Classical spins with compass, Dzyaloshinskii–Moriya and Kitaev terms on the NbO net, with J₁, K₁, D₁ and K₂

The infinite NbO net consists of the integer points (x, y, z) with one or two odd coordinates, with metric R² = x² + y² + z². Each site has a classical unit vector S in three dimensions, and each pair of class 1 has the energy J₁ S·S′ + K₁(n·S)(n·S′) + D₁ n·(S×S′) and each pair of class 2 has the energy K₂ S_γS′_γ. For the separation (x, y, z) from S to S′, n is the shortest integer vector along it, and γ is the axis on which n vanishes.

class | R² | example | pairs per site
1 | 1 | (1,0,0) to (1,1,0) | 2
2 | 2 | (1,0,0) to (0,1,0) | 4

Bound the ground-state energy per site, E₀, for (J₁, K₁, D₁, K₂) = (−6, −4, −3, 1), (−4, −2, −4, 3), (−6, −2, 5, −2) and (2, 3, 6, −2).

Decimal bounds are rounded outwards (lower ones down, upper ones up). Gaps come from the printed bounds.

The Luttinger–Tisza method relaxes |S| = 1 on every site to ⟨|S|²⟩ = 1 on average. The energy is then a quadratic form in Fourier modes, so E₀ ≥ min λ(k), where λ is the lowest eigenvalue of Λ = ½ Σ M e^(ik·r), summed over the separations r from one sublattice to another, with M the matrix of a bond S·MS′. Here k·r = ux + vy + wz, and the sublattices are those of (0,0,1), (0,1,0) and (1,0,0). The nonzero upper entries are
Λ(1x,2x) = J₁ cos u + K₁ cos u + 2K₂ cos v cos w
Λ(1x,3x) = Λ(1z,3z) = J₁ cos v
Λ(1x,3z) = −D₁ i sin v
Λ(1y,2y) = Λ(1z,2z) = J₁ cos u
Λ(1y,2z) = D₁ i sin u
Λ(1y,3y) = J₁ cos v + K₁ cos v + 2K₂ cos u cos w
Λ(1z,2y) = −D₁ i sin u
Λ(1z,3x) = D₁ i sin v
Λ(2x,3x) = Λ(2y,3y) = J₁ cos w
Λ(2x,3y) = D₁ i sin w
Λ(2y,3x) = −D₁ i sin w
Λ(2z,3z) = J₁ cos w + K₁ cos w + 2K₂ cos u cos v

Symmetric points of the zone, with some exact eigenvalues, are:
k₁ = (0°, 0°, 0°): −J₁ − K₁ − 2K₂ (×3), and six more
k₂ = (180°, 0°, 0°): J₁ + K₁ − 2K₂ (×3), and six more
k₃ = (90°, 90°, 0°): −J₁, J₁, and seven more
k₄ = (90°, 90°, 90°): −D₁ (×3), 0, D₁ (×3), and two more

For (−6, −4, −3, 1), the largest singular value of M is 10 in class 1 and 1 in class 2, so term by term E₀ ≥ −2·10 − 4·1 = −24.
In floating point, λ = −13.3808, −12, −10.8310, −5.1962 at the symmetric points. The least found is −14.0644, at k = (39°, 0°, 0°). A grid of N steps along each reciprocal period misses at most B(2π/N)²/8, where B sums bounds on Λ's second derivatives in those phases. With B = 63/4, the grids N = 8, 64, 8192 (refined only where needed, in interval arithmetic) have the least λ = −14.0487, −14.0643, −14.064397, and so prove E₀ ≥ −15.3, −14.084, −14.0644, in 5 s. The eigenvector there would need |S|² = (0.9753, 0.9753, 1.0494) on the sublattices.
Noncoplanar spins with periods (1,1,1), (1,−1,1), (−1,1,1), pointing along [−357,−398,398] at (1,0,0); [−398,−357,398] at (0,1,0); [−398,−398,357] at (0,0,1), have energies per site, coupling by coupling, of (−11.95459, −2.85248, 0, 1.42624) and E ≤ −13.3808. Coplanar spins at azimuth k·r + φ on the site at r (one φ for each sublattice), with k = (36.9°, 0°, 0°), φ = (0°, 0°, 0°), all at polar angle 90° (as whenever none is given), turning right-handedly about (1,0,0) and averaged over a common phase, have energies (−11.1987, −8/3, −1.2008, 1.0662) and E ≤ −13.9999. So −14.0644 ≤ E₀ ≤ −13.9999. Relative to the size of the upper bound, the gaps were 71% (terms) and 0.46% (Luttinger–Tisza).

For (−4, −2, −4, 3), the largest singular value of M is 6 in class 1 and 3 in class 2, so term by term E₀ ≥ −2·6 − 4·3 = −24.
Here λ = −5.6569, −12, −8, −6.9282 at the symmetric points. The least found is −12.3426, at k = (160.6°, 0°, 0°). With B = 15, the grids N = 8, 64, 8192 have the least λ = −12.2124, −12.3422, −12.34257, and so prove E₀ ≥ −13.4, −12.361, −12.3426, in 30 s. The eigenvector there would need |S|² = (0.7926, 0.7926, 1.4148) on the sublattices.
Coplanar spins with periods (2,0,0), (0,2,0), (0,0,2), pointing along [0,1,1] at (1,0,0); [1,0,−1] at (0,1,0); [−1,−1,0] at (0,0,1); [1,1,0] at (1,1,0); [−1,0,1] at (1,0,1); [0,−1,−1] at (0,1,1), have energies (−4, −2, 0, −6) and E = −12. So −12.3426 ≤ E₀ ≤ −12. The gaps were 100% (terms) and 2.9% (Luttinger–Tisza).

For (−6, −2, 5, −2), the largest singular value of M is 8 in class 1 and 2 in class 2, so term by term E₀ ≥ −2·8 − 4·2 = −24.
Here λ = −16.3923, −6.7178, −10.4031, −8.6603 at the symmetric points. The least found is −17.1136, at k = (15.8°, 15.8°, 15.8°). With B = 69/4, the grids N = 8, 64, 8192 have the least λ = −17.0822, −17.1115, −17.11358, and so prove E₀ ≥ −18.5, −17.133, −17.1136, in 10 s. The eigenvector there is elliptical, with axis ratio 0.83 on the first sublattice.
Noncoplanar spins with periods (1,1,1), (1,−1,1), (−1,1,1), pointing along [−919,1256,1256] at (1,0,0); [−1256,919,1256] at (0,1,0); [−1256,1256,919] at (0,0,1), have energies (−11.65926, −1.57768, 0, −3.15536) and E ≤ −16.3923. Coplanar spins with k = (−17.4°, 17.4°, 17.4°), φ = (0°, 0°, 0°), turning right-handedly about (1,−1,−1) and averaged over a common phase, have energies (−11.4509, −1.2723, −1.7265, −2.4282) and E ≤ −16.8779. So −17.1136 ≤ E₀ ≤ −16.8779. The gaps were 42% (terms) and 1.4% (Luttinger–Tisza).

For (2, 3, 6, −2), the largest singular value of M is √40 in class 1 and 2 in class 2, so term by term E₀ ≥ −2·√40 − 4·2 ≥ −20.65.
Here λ = −2.3723, −9.8151, −9, −10.3923 at the symmetric points. The least found is −11.0893, at k = (147.5°, 32.5°, 0°). With B = 51/4, the grids N = 8, 64, 8192 have the least λ = −11.0402, −11.0885, −11.0893, and so prove E₀ ≥ −12.03, −11.104, −11.0894, in 20 s. The eigenvector there would need |S|² = (0.950, 1.025, 1.025) on the sublattices.
Noncoplanar spins, optimized in the 12-site cell with periods (0,2,0), (2,0,−2), (1,1,3) (directions not listed), have energies (−3.1468, −1.9497, −3.8075, −1.8338) and E ≤ −10.7378. So −11.0894 ≤ E₀ ≤ −10.7378. The gaps were 92% (terms) and 3.3% (Luttinger–Tisza).